Proving Temple's hypothesis for ¹A₁′, ³A₂″ and ³E′ in two electrons on six charges 1/3 (centred trigonal bipyramid, R = 5 bohr)

Two electrons move in the continuum around fixed point charges: X(2) and X(3) are the poles of a trigonal bipyramid and X(4), X(5) and X(6) its equator, all at a distance R from X(1) at its centre, where R = 5. In atomic units Ĥ = h₁ + h₂ + 1/r₁₂, with h = −∇²/2 − (1/3)/r_X(1) − (1/3)/r_X(2) − (1/3)/r_X(3) − (1/3)/r_X(4) − (1/3)/r_X(5) − (1/3)/r_X(6). Energies omit the Coulomb energy among the centres, 5·(1/9)/5 + 6·(1/9)/7.071 + 3·(1/9)/8.66 + (1/9)/10 ≈ 0.255. The point group is D3h, with X(1) at (0, 0, 0), X(2) at (0, 0, 5.00) and X(4) at (5.00, 0, 0) and the others placed by symmetry. In each of the sectors ¹A₁′ (totally symmetric), ³A₂″ (transforming like z) and ³E′ (transforming like x), the levels are E₀ ≤ E₁ ≤ …, with each multiplet counted once. How much repulsion must a bound on E₁ keep for Temple's inequality to bound E₀?

Bounds are rounded outwards (lower ones and ρ down, upper ones up). Gaps and widths come from the printed numbers, and the gaps are rounded up.

For a normalized ψ of K symmetrized correlated Gaussians, λ = ⟨Ĥ⟩ is an upper bound and r = (Ĥ − λ)ψ is the residual. If λ < ρ ≤ E₁, then (Ĥ − E₀)(Ĥ − ρ) ≥ 0, which gives Temple's E₀ ≥ λ − ‖r‖²/(ρ − λ). Even with half its kinetic energy, h is certified to stay above −0.46. So with T the electrons' kinetic energy and any s > 0, Ĥ + c ≥ (T + s)/2 for c = 0.92 + s/2. Dividing the product by Ĥ + c discounts the residual's short wavelengths, and gives the weighted bound E₀ ≥ λ − μ(ρ + c)/(ρ − λ) for a certified μ ≥ 2⟨r|(T + s)⁻¹|r⟩. Both norms are rounded up far enough to cover the rounding of λ.

The states of h below −0.1 are counted by the eigenvalues above 1 of its Birman–Schwinger kernel. Expanding that in 1224 Sturmians, with a bound on the rest, shows that eigenvalue number 27 is at most 0.957, so there are only 26: 6×a₁′ + 3×a₂″ + 5×e′ + 3×e″ + a₂′. Gaussian orbitals |i⟩ approximate those, and a₂″ + a₁′ + e′ + e″ more allow for correlation. Bounds on their residuals prove h ≥ Σ eᵢ|i⟩⟨i| − 0.1(1 − P), where P projects on all 32. These are the main ones used below, with their radius about the centre of charge, their mean inverse distance from each kind of centre (which shows where they sit) and their e:

orbital | √⟨r²⟩ | ⟨1/r_X(1)⟩ | ⟨1/r_X(2)⟩ | ⟨1/r_X(4)⟩ | e
1a₁′ | 3.76 | 0.41 | 0.20 | 0.20 | −0.3788
1a₂″ | 5.47 | 0.22 | 0.27 | 0.15 | −0.2845
1e′ | 5.53 | 0.22 | 0.15 | 0.22 | −0.2759
2a₁′ | 6.43 | 0.20 | 0.26 | 0.15 | −0.2255
3a₁′ | 6.8 | 0.27 | 0.14 | 0.19 | −0.2176
2e′ | 7.2 | 0.17 | 0.13 | 0.17 | −0.1846
2a₂″ | 10 | 0.14 | 0.13 | 0.11 | −0.1488
3e′ | 10 | 0.13 | 0.11 | 0.12 | −0.1455
3a₂″ | 8.9 | 0.13 | 0.16 | 0.12 | −0.1330
4a₁′ | 11 | 0.14 | 0.11 | 0.12 | −0.1323
4e′ | 9.8 | 0.12 | 0.13 | 0.11 | −0.1245
5a₁′ | 11 | 0.12 | 0.11 | 0.10 | −0.1214
5e′ | 13 | 0.10 | 0.08 | 0.10 | −0.1076

Without repulsion a configuration has its bare energy, the sum of its e. A state with an electron outside P is only known to lie above −0.3788 − 0.1 = −0.4788, a ceiling on every bound from these orbitals. Bazley's projection restores part of the repulsion: by Cauchy–Schwarz, 1/r₁₂ is at least the operator that is (Q r₁₂ Q)⁻¹ on a set Q of configurations and 0 elsewhere, so that replacement lowers every level. A bound is set either by an eigenvalue of the matrix inside Q or by something left outside. Q starts from the lowest two configurations. Each later step adds the lowest one outside if that holds the bound down, and otherwise the one that gains most at that step. The first few give a certificate: with their bare energies D on a diagonal and a rounded matrix M ≥ Q r₁₂ Q, completing squares in D + M⁻¹ − x leaves as many negative ones as there are eigenvalues below x. That is done with the exact M⁻¹ and shown rounded, without terms under 0.0005, and rounding M and x can leave it a little below the table's row for the same configurations. The conclusions use each table's last row, and not these short certificates. Each table also shows how far below λ the two bounds on E₀ fall with that ρ, rounded up.

¹A₁′ has 7·8/2 (a₁′⊗a₁′) + 4·5/2 (a₂″⊗a₂″) + 6·7/2 (e′⊗e′) + 4·5/2 (e″⊗e″) + 1·2/2 (a₂′⊗a₂′) = 70 configurations. With K = 64 (42 s), λ = −0.555563, ‖r‖² = 0.00109, s = 0.2, c = 1.02 and μ = 2.06×10⁻⁵.

added to Q | its bare energy | ρ set by | ρ | ρ − λ | Temple gap | weighted gap
nothing |  | 1a₁′ 2a₁′ | −0.605 | −0.049437 | no bound | no bound
(1a₁′)² | −0.3788 − 0.3788 = −0.7576 | 1a₁′ 3a₁′ | −0.597 | −0.041437 | no bound | no bound
1a₁′ 2a₁′ | −0.3788 − 0.2255 = −0.6043 | (1a₂″)² | −0.569 | −0.013437 | no bound | no bound
1a₁′ 3a₁′ | −0.3788 − 0.2176 = −0.5964 | Q's matrix | −0.558 | −0.002437 | no bound | no bound
(1a₂″)² | −0.2845 − 0.2845 = −0.5690 | (1e′)² | −0.552 | 0.003563 | 0.306 | 0.002706
(1e′)² | −0.2759 − 0.2759 = −0.5518 | 1a₁′ 4a₁′ | −0.512 | 0.043563 | 0.0251 | 0.000241
1a₁′ 4a₁′ | −0.3788 − 0.1323 = −0.5111 | 1a₁′ 5a₁′ | −0.501 | 0.054563 | 0.0200 | 0.000196
all 70 |  | ceiling | −0.479 | 0.076563 | 0.0143 | 0.000146

In this order it takes four configurations to lift ρ above λ. For the first four, with x = −0.47:

rows of M | rows of M⁻¹, to four decimals | diagonal of D + M⁻¹ − x
4.87  −0.67  −1.41  0.81 | 0.2241  0.0172  0.0449  −0.0202 | −0.0635
−0.67  6.83  −0.05  −1.71 | 0.0172  0.1574  0.0060  0.0369 | 0.0231
−1.41  −0.05  6.94  −0.25 | 0.0449  0.0060  0.1533  0.0017 | 0.0269
0.81  −1.71  −0.25  6.96 | −0.0202  0.0369  0.0017  0.1552 | 0.0562

The quadratic form is about −0.0635(v₁ − 0.272v₂ − 0.707v₃ + 0.318v₄)² + 0.0626(v₄ + 0.501v₂ − 0.201v₃)² + 0.0562(v₃ + 0.435v₂)² + 0.0014v₂². Outside Q nothing is below (1e′)² at −0.5518, so E₁ ≥ −0.5518.

³A₂″ has 7·4 (a₁′⊗a₂″) + 6·4 (e′⊗e″) = 52 configurations. With K = 64 (41 s), λ = −0.517452, ‖r‖² = 0.000755, s = 0.2, c = 1.02 and μ = 1.26×10⁻⁵.

added to Q | its bare energy | ρ set by | ρ | ρ − λ | Temple gap | weighted gap
nothing |  | 1a₁′ 2a₂″ | −0.528 | −0.010548 | no bound | no bound
1a₁′ 1a₂″ | −0.3788 − 0.2845 = −0.6633 | Q's matrix | −0.520 | −0.002548 | no bound | no bound
1a₁′ 2a₂″ | −0.3788 − 0.1488 = −0.5276 | 1a₁′ 3a₂″ | −0.512 | 0.005452 | 0.139 | 0.001175
1a₁′ 3a₂″ | −0.3788 − 0.1330 = −0.5118 | 1a₂″ 2a₁′ | −0.510 | 0.007452 | 0.102 | 0.000863
1a₂″ 2a₁′ | −0.2845 − 0.2255 = −0.5100 | 1a₂″ 3a₁′ | −0.503 | 0.014452 | 0.0523 | 0.000451
1a₂″ 3a₁′ | −0.2845 − 0.2176 = −0.5021 | ceiling | −0.479 | 0.038452 | 0.0197 | 0.000178

In this order it takes two configurations to lift ρ above λ. For the first three, with x = −0.427:

rows of M | rows of M⁻¹, to four decimals | diagonal of D + M⁻¹ − x
6.98  −1.10  −0.15 | 0.1458  0.0157  0.0028 | −0.0905
−1.10  10.25  −0.24 | 0.0157  0.0993  0.0029 | −0.0013
−0.15  −0.24  9.08 | 0.0028  0.0029  0.1103 | 0.0255

The quadratic form is about −0.0905(v₁ − 0.174v₂ − 0.031v₃)² + 0.0255(v₃ + 0.132v₂)² + 0.0010v₂². Outside Q nothing is below 1a₂″ 2a₁′ at −0.5100, so E₁ ≥ −0.51.

³E′ has 7·6 (a₁′⊗e′) + 4·4 (a₂″⊗e″) + 6·5/2 (e′⊗e′) + 6·1 (e′⊗a₂′) + 4·3/2 (e″⊗e″) = 85 configurations. With K = 64 (41 s), λ = −0.507549, ‖r‖² = 0.000939, s = 0.2, c = 1.02 and μ = 2.46×10⁻⁵.

added to Q | its bare energy | ρ set by | ρ | ρ − λ | Temple gap | weighted gap
nothing |  | 1a₁′ 2e′ | −0.564 | −0.056451 | no bound | no bound
1a₁′ 1e′ | −0.3788 − 0.2759 = −0.6547 | 1a₁′ 3e′ | −0.525 | −0.017451 | no bound | no bound
1a₁′ 2e′ | −0.3788 − 0.1846 = −0.5634 | Q's matrix | −0.511 | −0.003451 | no bound | no bound
1a₁′ 3e′ | −0.3788 − 0.1455 = −0.5243 | 1a₁′ 4e′ | −0.504 | 0.003549 | 0.265 | 0.003577
1a₁′ 4e′ | −0.3788 − 0.1245 = −0.5033 | 1e′ 2a₁′ | −0.502 | 0.005549 | 0.170 | 0.002297
1e′ 2a₁′ | −0.2759 − 0.2255 = −0.5014 | 1e′ 3a₁′ | −0.494 | 0.013549 | 0.0694 | 0.000956
1e′ 3a₁′ | −0.2759 − 0.2176 = −0.4935 | 1a₁′ 5e′ | −0.487 | 0.020549 | 0.0457 | 0.000639
all 85 |  | ceiling | −0.479 | 0.028549 | 0.0329 | 0.000467

In this order it takes three configurations to lift ρ above λ. For the first three, with x = −0.435:

rows of M | rows of M⁻¹, to four decimals | diagonal of D + M⁻¹ − x
6.93  −0.04  −1.12 | 0.1469  0.0014  0.0159 | −0.0728
−0.04  7.68  −0.29 | 0.0014  0.1304  0.0038 | 0.0020
−1.12  −0.29  10.38 | 0.0159  0.0038  0.0982 | 0.0089

The quadratic form is about −0.0728(v₁ − 0.019v₂ − 0.218v₃)² + 0.0123(v₃ + 0.332v₂)² + 0.0006v₂². Outside Q nothing is below 1a₁′ 4e′ at −0.5033, so E₁ ≥ −0.5033.

Below, E₀ is enclosed by λ and the smallest gap. Separate Ritz calculations bound E₁ from above. The width of E₀'s enclosure is given relative to the ionization energy (the ion's ground energy, from a separate trial function, less this level's upper bound: −0.379 + 0.555 = 0.176 for ¹A₁′, −0.379 + 0.517 = 0.138 for ³A₂″, −0.379 + 0.507 = 0.128 for ³E′).

sector | leading configurations of E₀ → E₁ (uncertified) | E₀ | width | E₁ | E₁ − E₀
¹A₁′ | (1a₁′)² (73%) → not identified | [−0.555709, −0.555563] | 0.083% | [−0.479, −0.469] | [0.076, 0.087]
³A₂″ | 1a₁′ 1a₂″ (89%) → not identified | [−0.517630, −0.517452] | 0.13% | [−0.479, −0.415] | [0.038, 0.103]
³E′ | 1a₁′ 1e′ (89%) → not identified | [−0.508016, −0.507549] | 0.36% | [−0.479, −0.437] | [0.028, 0.072]

The second Ritz value of ψ's Gaussians, −0.466 in ¹A₁′ and −0.422 in ³E′, is above E₁ and would be a false ρ. The lowest triplet is ³A₂″, as the same methods give ³E′ ≥ −0.508016 and at least −0.4788 in every other sector.